Is Seidl's plan optimal for four electrons with a softened Coulomb repulsion?

On a continuous line, the unit cells from x = 0 to 7 have constant densities ρ = A 0.2, B 0.6, C 0.9, D 0.7, E 0.3, F 0.4, G 0.9. Pairs at distance d repel with w = 1/√(d² + 2.25). V is the least mean repulsion of any plan, a joint distribution of the 4 positions with density ρ.

Bounds on V are rounded outwards (lower ones down, upper ones up), and percentages come from the printed numbers. Numbers after “at least” are rounded down, and those after “within” up, as is the constant κ.

With ∫xρ = 15.1 and ∫x²ρ ≈ 72.133, the mean d² of a pair is at most (2/3)(72.133 − 228.01/4) ≈ 10.09, which would need a fixed centre of mass. As w is falling and convex in d², V ≥ 1.708.

The running totals of ρ are 0.2, 0.8, 1.7, 2.4, 2.7, 3.1, 4. Seidl's plan puts particles where they reach t, t + 1, t + 2 and t + 3, for t uniform in (0, 1), moving linearly through
t | positions | repulsion, at the unrounded positions
0 | 0, 2.22, 3.43, 5.75 | 1.951
0.1 | 0.5, 2.33, 3.57, 6 | 2.007
0.2 | 1, 2.44, 3.71, 6.11 | 2.105
0.4 | 1.33, 2.67, 4, 6.33 | 2.128
0.7 | 1.83, 3, 5, 6.67 | 2.108
0.8 | 2, 3.14, 5.25, 6.78 | 2.117
1 | 2.22, 3.43, 5.75, 7 | 2.112
Integrating over t gives V ≤ 2.09437. The plan would be optimal if w were convex in d, but w is concave below d ≈ 1.06. The tangent at d = 1.91 stays under w down to 0, and using it on that stretch makes w convex and gives V ≥ 2.07669. The two differ because neighbours come within 1.15.

A plan on cell centres becomes a continuous one, with the same distances, when all particles slide together across their cells. This one gives V ≤ 2.149:
probability | cells | d | repulsion, rounded
0.1 | ACDF | 2, 3, 5, 1, 3, 2 | 0.400 + 0.298 + 0.192 + 0.555 + 0.298 + 0.400 = 2.143
0.1 | ACDG | 2, 3, 6, 1, 4, 3 | 0.400 + 0.298 + 0.162 + 0.555 + 0.234 + 0.298 = 1.947
0.3 | BCEG | 1, 3, 5, 2, 4, 2 | 0.555 + 0.298 + 0.192 + 0.400 + 0.234 + 0.400 = 2.079
0.2 | BDDG | 2, 2, 5, 0, 3, 3 | 0.400 + 0.400 + 0.192 + 0.667 + 0.298 + 0.298 = 2.255
0.1 | BDFG | 2, 4, 5, 2, 3, 1 | 0.400 + 0.234 + 0.192 + 0.400 + 0.298 + 0.555 = 2.079
0.2 | CCFG | 0, 3, 4, 3, 4, 1 | 0.667 + 0.298 + 0.234 + 0.298 + 0.234 + 0.555 = 2.286

For a lower bound, take any plan and round each coordinate up or down at random, independently and without bias, to a mesh of spacing h. That adds a variance of h²/6 on average, so if w″ ≤ κ the repulsion rises by at most κh²/6 for each pair, or κh² in all. Here w″ peaks at d² = 3.375, and κ = 0.06 suffices. Whatever the plan, each cell's weight goes equally to its ends, giving node occupations m. So for any potential u on the nodes, the rounded plan costs at least the mesh bound, Σmu + min(repulsion − Σu), minimized over all their configurations. For h = 1, with an optimal u rounded:
x = 0, 1, 2, 3, 4, 5, 6, 7: m = 0.1, 0.4, 0.75, 0.8, 0.5, 0.35, 0.65, 0.45; u = 0, 0.249, 0.505, 0.569, 0.457, 0.355, 0.344, 0.125
Rounded down, Σmu is 1.5661 and the minimum is 0.5234, with particles at 1, 2, 4 and 6.

Finer meshes, with upper bounds from sliding plans across cells of side h (the best of which stands for V in gap/V), give
h | nodes | mesh bound | κh², rounded up | V ≥ | V ≤ | gap/V | time
1 | 8 | 2.089 | 0.060 | 2.029 | 2.149 | 5.7% | 0.02 s
1/2 | 15 | 2.091 | 0.015 | 2.076 | 2.109 | 1.6% | 0.01 s
1/4 | 29 | 2.0946 | 0.0038 | 2.0908 | 2.0972 | 0.31% | 0.06 s
1/8 | 57 | 2.09424 | 0.00094 | 2.09330 | 2.09513 | 0.087% | 0.5 s
1/16 | 113 | 2.09433 | 0.00024 | 2.09409 | 2.09451 | 0.020% | 5 s

The best of these bounds are 2.09409 ≤ V ≤ 2.09437, so Seidl's plan is within 0.014%, but not proved optimal. Changing the range in w = 1/√(d² + s), and taking the better of the mesh h = 1/8 and the bounds from Seidl's plan:
s | V ≥ | V ≤ | Seidl's plan | which is
0.25 | 2.6103 | 2.6104 | 2.6104 | optimal, as the tangent at d = 0.64 leaves w unchanged at all its distances
1 | 2.36053 | 2.36106 | 2.36106 | within 0.023%, but not proved optimal
6.25 | 1.64892 | 1.64946 | 1.65721 | too high by at least 0.46%
20.25 | 1.12194 | 1.12212 | 1.12892 | too high by at least 0.60%